A Delsarte–Yudin test of the axes through an eigenspace embedding of the Hall–Janko graph as a ground state of 1/r² on ℝP⁶²

N = 100 undirected axes in ℝ⁶³ act as classical particles. Two at an angle θ have the distance r = sin θ. The energy E sums 1/r² over all 4950 pairs, and E₀ is its minimum. The candidate is the axes through the vertices of the Hall–Janko graph, which is distance-regular with intersection array {36, 21; 1, 12}, projected on the eigenspace −4 of its adjacency matrix and normalized.

Bounds are rounded outwards (lower ones down, upper ones up). Unlike other decimals, differences from a bound (also as percentages) use its printed value.

A vertex has 36, 63 others at graph distances 1, 2. The eigenvalue equation for the inner products t_i at distance i reads 36t₁ = −4, 1 + 14t₁ + 21t₂ = −4t₁, so they are −1/9, 1/21. Their squares sum to 100/63 over all vertices, which confirms the dimension 100/(100/63) = 63. For axes these inner products are squared.

With t = cos²θ, a pair has f(t) = 1/(1 − t). The zonal polynomials of ℝP⁶² are P₁ = (63t − 1)/62, P₂ = (4355t² − 390t + 3)/3968, P₃ = (109411t³ − 23115t² + 1005t − 5)/87296, … Decimals are calculated from unrounded values, and then rounded.
t | partners n | f | P₁ | P₂ | P₃
1/441 | 63 | 441/440 | −3/217 | 6497/12057822 | −3.2518×10⁻⁵
1/81 | 36 | 81/80 | −1/279 | −59/203391 | 4.6854×10⁻⁵
So E/N = ½ Σ n f = 43821/880. The candidate's structure factors S_k = 1 + Σ n P_k are S₁ = 0, S₂ = 1.0235, S₃ = 0.99964, so it's a 1-design. Any configuration's S_k are sums of squares, and for h = Σ c_k P_k,
2E/N = 100c₀ − h(1) + Σ n (f − h) + Σ_(k≥1) c_k S_k.
A bound needs h ≤ f and c₁, c₂, … ≥ 0.

Interpolating f at its own 1/441, 1/441, 1/81, 1/81 gives Newton coefficients 441/440, 194481/193600, 1.0171075, 1.0298213, and h = 1.0166617 + 1.0820993 P₁ + 1.1091186 P₂ + 0.82166587 P₃. It proves E₀/N ≥ 48.8183, and misses the candidate by (c₂S₂ + c₃S₃)/2 ≈ 0.978.

With S₁ = 0 the 99 partners have the mean t = 37/6237, so Jensen's inequality suggests a tangent nearby. At t = 1/169, f = 169/168 and f′ = 28561/28224, so the tangent is h = 903305/889056 + (885391/889056) P₁. The slack f − h = (28561/28224)(t − 1/169)²/(1 − t) is nonnegative on [0, 1). Hence E₀/N ≥ (100c₀ − h(1))/2 = (100 × 903305/889056 − 169/84)/2, and
49.79540 ≤ E₀/N ≤ 49.79660.

These bounds differ by 0.00120, which is 0.23% of the 0.528 saved over random positions. Of the slack, 35.8% comes from t = 1/441 and 64.2% from t = 1/81.